Lower bounds from spin-reflection positivity for an 11-site piece of the triangular lattice in the attractive Hubbard model

The sites, with one orbital each, lie on a triangular grid:

 1   2   3   4   5
   6   7   8   9
10          11

The 18 nearest-neighbour bonds are 1–2–3–4–5, 6–7–8–9, 1–6, 2–6, 2–7, 3–7, 3–8, 4–8, 4–9, 5–9, 6–10, 8–11 and 9–11. The Hamiltonian is H = −t Σ hᵢⱼ + U Σ nᵢ↑nᵢ↓, where hᵢⱼ = Σσ (c†ᵢσ cⱼσ + h.c.) hops along a bond. Here t = −1 and U = −8, so energies are in units of |t|.

E(N) is the lowest energy of this finite lattice model with N electrons. We certify E(12) and its even neighbours.

Bounds are rounded outwards (lower ones down, upper ones up), unless marked ≈. Differences and percentages come from the printed numbers, and errors marked < are rounded up.

Every multiplet of 12 electrons has a state with six of each spin. Its amplitudes form a 462×462 matrix W, indexed by the up and down occupations a and b. H acts as L(W) = TW + WT + D∘W, where T is the one-body operator for six spinless fermions, ∘ multiplies entries and D(a, b) = −8a·b. So D is minus a Gram matrix.

Replacing a Hermitian W by |W| can't raise that term and changes no other, so some lowest state has W₀ ⪰ 0 (Lieb). If W ≻ 0 and L(W) ⪰ eW, then E(12) tr(W₀W) = tr(W₀L(W)) ≥ e tr(W₀W). This matrix form of Barta's bound needs only 462×462 factorizations for 213,444 amplitudes. The one-electron levels are −2.118, −1.926, −1.530, −1.412, −0.890, −0.447, 0.256, 0.653, 1.040, 2.643 and 3.731. W = 1 has L(W) = 2T − 48, so the lowest six give e ≈ 2×(−8.323) − 48 = −64.646. The best determinant found gives −51.67452 and a converged Lanczos vector −53.22789. Errors below are measured from the latter, as shares of the correlation energy between the two, 1.55337.

The matrix exp(−βT) is a number-projected BCS state, and multiplying its entries by exp(−gD), a Gutzwiller factor, keeps it positive. With tr W² = 1 and δ = 10⁻⁷ added to the diagonal, the largest e and the Rayleigh quotient bracket E(12) (a dash is below −200):

β | g = 0 | g = 0.05 | g = 0.1 | g = 0.2 | g = 0.3
0.1 | [−59.2, −51.1] | [−60.7, −50.2] | [−61.9, −49.6] | [−64, −48.7] | [−65, −48.3]
0.2 | [−55.4, −52.47] | [−57.6, −51.7] | [−59.5, −50.8] | [−62.1, −49.4] | [−64, −48.6]
0.3 | [−70, −52.54] | [−55.3, −52.55] | [−57.5, −51.7] | [−60.9, −50.0] | [−62.8, −48.9]
0.5 | [−142, −51.0] | [−61.4, −52.74] | [−54.8, −52.73] | [−59.0, −50.9] | [−61.8, −49.4]
1 | [–, −47.2] | [−85, −51.1] | [−59.2, −52.77] | [−56.9, −51.9] | [−60.2, −50.1]
2 | [–, −44.5] | [−105, −49.1] | [−70, −51.7] | [−60.7, −52.1] | [−60.9, −50.4]

The best lower bound here, at β = 0.5 and g = 0.1, errs by 101%, and the best upper bound, at β = 1 and g = 0.1, by 29%. Lanczos vectors grown from W = 1 needn't be positive, so δ is tuned for their lower bounds.

steps | least eigenvalue of W | δ | E(12) ≥ | error | E(12) ≤ | error
4 | −0.005 | 0.03 | −55.53 | 148% | −52.694 | 34%
8 | −0.008 | 0.03 | −55.12 | 122% | −53.062 | 11%
12 | −0.004 | 0.03 | −57.04 | 245% | −53.168 | 3.9%
16 | −0.001 | 0.01 | −57.46 | 272% | −53.207 | 1.3%
24 | −10⁻⁴ | 0.001 | −54.44 | 78% | −53.2260 | 0.12%
32 | −2×10⁻⁴ | 0.001 | −54.48 | 81% | −53.22772 | 0.011%
48 | 5×10⁻⁵ | 3×10⁻⁵ | −53.293 | 4.2% | −53.22789 | <0.0007%

After 146 Lanczos steps, W's eigenvalues begin 0.477, 0.290, 0.243, 0.212 and 0.203. With δ = 10⁻⁹ it proves −53.22790 ≤ E(12) ≤ −53.22789, in 1.4 s. Other sectors go the same way.

N | size of W | free electrons | E(N) ≥ | E(N) ≤ | E(N) − E(N − 2)
6 | 165 | −11.148 | −27.6037 | −27.6036 | –
8 | 330 | −13.972 | −36.4253 | −36.4252 | [−8.8217, −8.8215]
10 | 462 | −15.752 | −44.9952 | −44.9951 | [−8.5700, −8.5698]
12 | 462 | −16.646 | −53.2279 | −53.2278 | [−8.2328, −8.2326]
14 | 330 | −16.134 | −61.1469 | −61.1468 | [−7.9191, −7.9189]
16 | 165 | −14.828 | −68.8896 | −68.8895 | [−7.7428, −7.7426]

So at N = 12 the next pair costs 0.3135 to 0.3139 more than the last, against 1.406 for free electrons.